The 4fπ level of He⁺ beside an antiproton at R = 5 bohr

An electron in ℝ³ has H = −½Δ − 2/r_A + 1/r_B in atomic units, with A and B fixed 5 apart. In ξ = (r_A+r_B)/5 and η = (r_B−r_A)/5, 4fπ has axial angular momentum m = 1, no node in ξ and 2 nodes in η. We enclose the 4fπ eigenvalue E.

Bounds are rounded outwards (lower ones down, upper ones up). Gaps and percentages come from the printed numbers, unless stated otherwise.

At R = 0 the level is the 4f state of charge 1, at −1/32. At large R, 4fπ becomes A's n = 4 parabolic state with n₁ = 0, n₂ = 2, at −1/8.

With E = −(2/25)p², 2r_Ar_B(H−E) splits into
X = −∂(ξ²−1)∂ + 1/(ξ²−1) + p²(ξ²−1) − 5ξ on ξ > 1 and Y = −∂(1−η²)∂ + 1/(1−η²) + p²(1−η²) − 15η on |η| < 1.
Let α be X's lowest eigenvalue, and β Y's third. Both grow with p, and they cancel at the p of 4fπ. So any p and λ with α ≥ λ ≥ −β prove E ≥ −(2/25)p², and the reverse inequalities prove the reverse.

For a lower bound take p = 0.61 and λ = −13.15, and put ν = 5/2p = 250/61 and x = 1.22(ξ−1). Expand in Laguerre functions, f = √x e^(−x/2) Σ cₖLₖ⁽¹⁾(x), whose squared norms go as the binomials C(k+1,1). X is the diagonal 2.44(k+1) − ν(ν−1) − 5, plus D†D with D = x d/dx + x/2 − 189/61, minus 0.61/(x+2.44). D†D is a sum of squares that link neighbouring k. The last term is −1/4 plus more squares, since f²x/(x+2.44) is the minimum of (f−d)² + xd²/2.44 over a second series d with coefficients dₖ. Dropping the squares that reach k ≥ 3 can only lower X + 13.15. It leaves a diagonal tail ≥ 4.96 and this form, exact in the proof and rounded here:
−2.358c₀² + 0.1636c₁² + 7.565c₂² + (2.598c₀ + 2c₁)² + 2(1.598c₁ + 3c₂)² + 0.25(c₀ − d₀)² + 0.5(c₁ − d₁)² + 0.75(c₂ − d₂)² + 0.2049(d₀ − d₁)² + 0.6148(d₁ − d₂)².
Gaussian elimination, here and below on the exact form, gives the pivots 0.455 (d₀), 4.51 (c₀), 1.22 (d₁), 3.67 (c₁), 1.05 (d₂), 1.17 (c₂). Each negative one counts an eigenvalue under λ, and with no negative pivot, α ≥ −13.15.

On series Σ (2l+1)uₗPₗ⁽¹⁾(η) of associated Legendre functions, Y − 13.15 has the form Σ C(l+1,2)[(2l+1)(l²+l−28.15)uₗ² + 15(l+2)(uₗ−uₗ₊₁)² + 0.3721(l+2)(l+3)(uₗ−uₗ₊₂)²/(2l+3)]. Dropping the squares that reach l ≥ 7 leaves a tail ≥ 27.85 and this symmetric 6×6 band matrix:
l | diagonal | to l+1 | to l+2 | pivot
1 | −32.56 | −45 | −0.8930 | −32.6
2 | −104.1 | −180 | −3.189 | −41.9
3 | −39.96 | −450 | −7.442 | 723
4 | 633.9 | −900 | −14.21 | 371
5 | 2788 | −1575 | – | 582
6 | 5370 | – | – | 918
With 2 negative pivots, β ≥ 13.15 and E ≥ −(2/25)(0.61)² ≥ −0.02977.

For an upper bound keep every square, but set the coefficients with k ≥ 3 or l ≥ 7 to zero, which can only raise α and β. At p = 0.603, λ = −13.35 and ν = 2500/603, X + 13.35 gives
−2.531c₀² − 0.2377c₁² + 6.879c₂² + (2.646c₀ + 2c₁)² + 2(1.646c₁ + 3c₂)² + 3(0.6459c₂)² + 0.25(c₀ − d₀)² + 0.5(c₁ − d₁)² + 0.75(c₂ − d₂)² + 0.2073(d₀ − d₁)² + 0.6219(d₁ − d₂)² + 1.244d₂²,
which is about −0.32 at (d₀, c₀, d₁, c₁, d₂, c₂) = (1, 3, −1, −3, 0, 1), so α < −13.35. Y − 13.35 gives Σ C(l+1,2)[(2l+1)(l²+l−28.35)uₗ² + 15(l+2)(uₗ−uₗ₊₁)² + 0.363609(l+2)(l+3)(uₗ−uₗ₊₂)²/(2l+3)]:
l | diagonal | to l+1 | to l+2 | pivot
1 | −33.18 | −45 | −0.8727 | −33.2
2 | −107.1 | −180 | −3.117 | −46.1
3 | −48.56 | −450 | −7.272 | 645
4 | 615.5 | −900 | −13.88 | 318
5 | 2778 | −1575 | – | 206
6 | 7872 | – | – | −4758
With 3 negative pivots, β < 13.35 and E < −0.02908.

Keeping N Laguerre and L Legendre terms, and tuning p, gives these bounds on E. The spreads are the distances between the two bounds on α, and on β, at the true p.
N | L | α spread | β spread | lower | upper | gap/(−E) | time
0 | 0 | – | – | −0.359 | none | – | 8 ms
2 | 4 | 2 | 4 | −0.0361 | −0.0244 | 40% | 10 ms
3 | 6 | 0.04 | 0.09 | −0.02957 | −0.02929 | 0.95% | 6 ms
4 | 8 | 0.0003 | 7×10⁻⁵ | −0.02937220 | −0.02937155 | 0.0022% | 5 ms
5 | 10 | 1×10⁻⁵ | 9×10⁻⁹ | −0.029371916 | −0.029371891 | 8.5×10⁻⁵% | 8 ms
6 | 10 | 1×10⁻⁶ | 9×10⁻⁹ | −0.0293719084 | −0.0293719060 | 8.2×10⁻⁶% | 8 ms
The first row, with no squares, solves 4p + 2.5/p − 6.25/p² = 8.25. With long cuts but one whole group of squares omitted, the bound is −0.251 without 15(1−η) (755% too low), −0.0343 without D†D (17% too low), −0.02986 without p²(1−η²) (1.7% too low) and −0.02972 without the differences of the dₖ (1.2% too low).

Uncertified, the eigenfunctions of X and Y for 4fπ have ⟨ξ⟩ = 5.992, ⟨ξ²⟩ = 40.75, ⟨η⟩ = −0.042 and ⟨η²⟩ = 0.355. So ⟨1/r_A⟩ = (2/5)(5.992 − 0.042)/(40.75 − 0.355) = 0.0589, ⟨1/r_B⟩ = (2/5)(5.992 + 0.042)/(40.75 − 0.355) = 0.0597. Their unrounded values give ⟨−½Δ⟩ = 0.0287 and, by the virial theorem, dE/dR = 0.00013.

Going through the united atom's n = 4 shell, cuts that reach a gap of 0.01% before rounding give:
level | ξ, η nodes | p | N | L | E
4sσ | 3, 0 | 0.86 | 11 | 7 | [−0.058547, −0.058541]
4pσ | 2, 1 | 0.74 | 6 | 8 | [−0.043374, −0.043372]
4pπ | 2, 0 | 0.80 | 8 | 6 | [−0.051493, −0.051488]
4dσ | 1, 2 | 0.58 | 5 | 8 | [−0.026590, −0.026586]
4dπ | 1, 1 | 0.67 | 4 | 7 | [−0.035541, −0.035537]
4dδ | 1, 0 | 0.74 | 5 | 6 | [−0.043440, −0.043435]
4fσ | 0, 3 | 0.58 | 5 | 9 | [−0.026540, −0.026539]
4fπ | 0, 2 | 0.61 | 4 | 8 | [−0.029373, −0.029371]
4fδ | 0, 1 | 0.64 | 3 | 7 | [−0.033097, −0.033096]
4fφ | 0, 0 | 0.68 | 3 | 5 | [−0.037399, −0.037396]
This proves 4sσ < 4pπ < 4dδ < 4pσ < 4fφ < 4dπ < 4fδ < 4fπ < 4dσ < 4fσ.